The 5gπ level of ArH¹⁸⁺ at R = 0.4 bohr

An electron in ℝ³ has H = −½Δ − 18/r_A − 1/r_B in atomic units, with A and B fixed 0.4 apart. In ξ = (r_A+r_B)/0.4 and η = (r_B−r_A)/0.4, 5gπ has axial angular momentum m = 1, no node in ξ and 3 nodes in η. We enclose the 5gπ eigenvalue E.

Bounds are rounded outwards (lower ones down, upper ones up). Gaps and percentages come from the printed numbers, unless stated otherwise.

At R = 0 the level is the 5g state of charge 19, at −361/50. 2pπ, 3dπ, 4fπ and 5gπ never cross, so at large R they end at −81/2 (n = 2 on A), −18 (n = 3 on A), −81/8 (n = 4 on A) and −162/25 (n = 5 on A), 5gπ with parabolic numbers n₁ = 0, n₂ = 3. The united-atom series −361/50 − (6137/48125)R² estimates −7.24040, without proof.

With E = −(25/2)p², 2r_Ar_B(H−E) splits into
X = −∂(ξ²−1)∂ + 1/(ξ²−1) + p²(ξ²−1) − 7.6ξ on ξ > 1 and Y = −∂(1−η²)∂ + 1/(1−η²) + p²(1−η²) − 6.8η on |η| < 1.
Let α be X's lowest eigenvalue, and β Y's fourth. Both grow with p, and they cancel at the p of 5gπ. So any p and λ with α ≥ λ ≥ −β prove E ≥ −(25/2)p², and the reverse inequalities prove the reverse.

For a lower bound take p = 0.765 and λ = −20.55, and put ν = 7.6/2p = 760/153 and x = 1.53(ξ−1). Expand in Laguerre functions, f = √x e^(−x/2) Σ cₖLₖ⁽¹⁾(x), whose squared norms go as the binomials C(k+1,1). X is the diagonal 3.06(k+1) − ν(ν−1) − 7.6, plus D†D with D = x d/dx + x/2 − 607/153, minus 0.765/(x+3.06). D†D is a sum of squares that link neighbouring k. The last term is −1/4 plus more squares, since f²x/(x+3.06) is the minimum of (f−d)² + xd²/3.06 over a second series d with coefficients dₖ. Dropping the squares that reach k ≥ 3 can only lower X + 20.55. It leaves a diagonal tail ≥ 5.23 and this form, exact in the proof and rounded here:
−3.947c₀² − 1.774c₁² + 6.519c₂² + (3.467c₀ + 2c₁)² + 2(2.467c₁ + 3c₂)² + 0.25(c₀ − d₀)² + 0.5(c₁ − d₁)² + 0.75(c₂ − d₂)² + 0.1634(d₀ − d₁)² + 0.4902(d₁ − d₂)².
Gaussian elimination, here and below on the exact form, gives the pivots 0.413 (d₀), 8.17 (c₀), 1.09 (d₁), 8.86 (c₁), 1.02 (d₂), 0.344 (c₂). Each negative one counts an eigenvalue under λ, and with no negative pivot, α ≥ −20.55.

On series Σ (2l+1)uₗPₗ⁽¹⁾(η) of associated Legendre functions, Y − 20.55 has the form Σ C(l+1,2)[(2l+1)(l²+l−27.35)uₗ² + 6.8(l+2)(uₗ−uₗ₊₁)² + 0.585225(l+2)(l+3)(uₗ−uₗ₊₂)²/(2l+3)]. Dropping the squares that reach l ≥ 8 leaves a tail ≥ 44.65 and this symmetric 7×7 band matrix:
l | diagonal | to l+1 | to l+2 | pivot
1 | −54.25 | −20.4 | −1.405 | −54.2
2 | −213.2 | −81.6 | −5.016 | −206
3 | −346.0 | −204 | −11.70 | −314
4 | −22.14 | −408 | −22.34 | 108
5 | 1609 | −714 | −37.81 | 124
6 | 5878 | −1142 | – | 745
7 | 13213 | – | – | 10623
With 3 negative pivots, β ≥ 20.55 and E ≥ −(25/2)(0.765)² ≥ −7.32.

For an upper bound keep every square, but set the coefficients with k ≥ 3 or l ≥ 8 to zero, which can only raise α and β. At p = 0.75, λ = −20.7 and ν = 76/15, X + 20.7 gives
−4.754c₀² − 3.509c₁² + 3.737c₂² + (3.567c₀ + 2c₁)² + 2(2.567c₁ + 3c₂)² + 3(1.567c₂)² + 0.25(c₀ − d₀)² + 0.5(c₁ − d₁)² + 0.75(c₂ − d₂)² + 0.1667(d₀ − d₁)² + 0.5(d₁ − d₂)² + d₂²,
which is about −0.35 at (d₀, c₀, d₁, c₁, d₂, c₂) = (−1, −2, 1, 2, 0, −1), so α < −20.7. Y − 20.7 gives Σ C(l+1,2)[(2l+1)(l²+l−27.5)uₗ² + 6.8(l+2)(uₗ−uₗ₊₁)² + 0.5625(l+2)(l+3)(uₗ−uₗ₊₂)²/(2l+3)]:
l | diagonal | to l+1 | to l+2 | pivot
1 | −54.75 | −20.4 | −1.35 | −54.8
2 | −215.7 | −81.6 | −4.821 | −208
3 | −352.8 | −204 | −11.25 | −321
4 | −36.70 | −408 | −21.48 | 90.6
5 | 1582 | −714 | −36.35 | −191
6 | 5893 | −1142 | – | 9308
7 | 14946 | – | – | 14848
With 4 negative pivots, β < 20.7 and E < −7.03.

Keeping N Laguerre and L Legendre terms, and tuning p, gives these bounds on E. The spreads are the distances between the two bounds on α, and on β, at the true p.
N | L | α spread | β spread | lower | upper | gap/(−E) | time
0 | 0 | – | – | −13.8 | none | – | 6 ms
2 | 5 | 4 | 0.8 | −7.99 | −5.96 | 28% | 10 ms
3 | 7 | 0.6 | 0.0008 | −7.31 | −7.11 | 2.8% | 9 ms
4 | 7 | 0.006 | 0.0008 | −7.2415 | −7.2392 | 0.032% | 9 ms
5 | 9 | 4×10⁻⁵ | 7×10⁻⁸ | −7.240580 | −7.240567 | 0.00018% | 9 ms
6 | 9 | 1×10⁻⁶ | 7×10⁻⁸ | −7.24057630 | −7.24057581 | 6.8×10⁻⁶% | 9 ms
The first row, with no squares, solves 4p + 3.8/p − 14.44/p² = −5.35. With long cuts but one whole group of squares omitted, the bound is −10.8 without 6.8(1−η) (49% too low), −8.71 without D†D (20% too low), −7.35 without p²(1−η²) (1.5% too low) and −7.298 without the differences of the dₖ (0.79% too low). The estimate −7.24040 was 0.0024% too high.

Uncertified, the eigenfunctions of X and Y for 5gπ have ⟨ξ⟩ = 5.904, ⟨ξ²⟩ = 38.66, ⟨η⟩ = −0.075 and ⟨η²⟩ = 0.480. So ⟨1/r_A⟩ = 5(5.904 − 0.075)/(38.66 − 0.480) = 0.763, ⟨1/r_B⟩ = 5(5.904 + 0.075)/(38.66 − 0.480) = 0.783. Their unrounded values give ⟨−½Δ⟩ = 7.28 and, by the virial theorem, dE/dR = −0.10.

Changing the number of ξ nodes from 0, cuts that reach a gap of 0.01% before rounding give:
level | ξ, η nodes | p | N | L | E
5gπ | 0, 3 | 0.76 | 5 | 7 | [−7.2409, −7.2405]
6gπ | 1, 3 | 0.63 | 6 | 7 | [−5.0260, −5.0257]
7gπ | 2, 3 | 0.54 | 13 | 7 | [−3.6913, −3.6911]
8gπ | 3, 3 | 0.48 | 22 | 7 | [−2.8254, −2.8253]
9gπ | 4, 3 | 0.42 | 35 | 7 | [−2.2320, −2.2319]
Written as −361/(2(n−δ)²), their midpoints have the quantum defects δ ≈ 0.007, 0.007, 0.007, 0.007 and 0.007.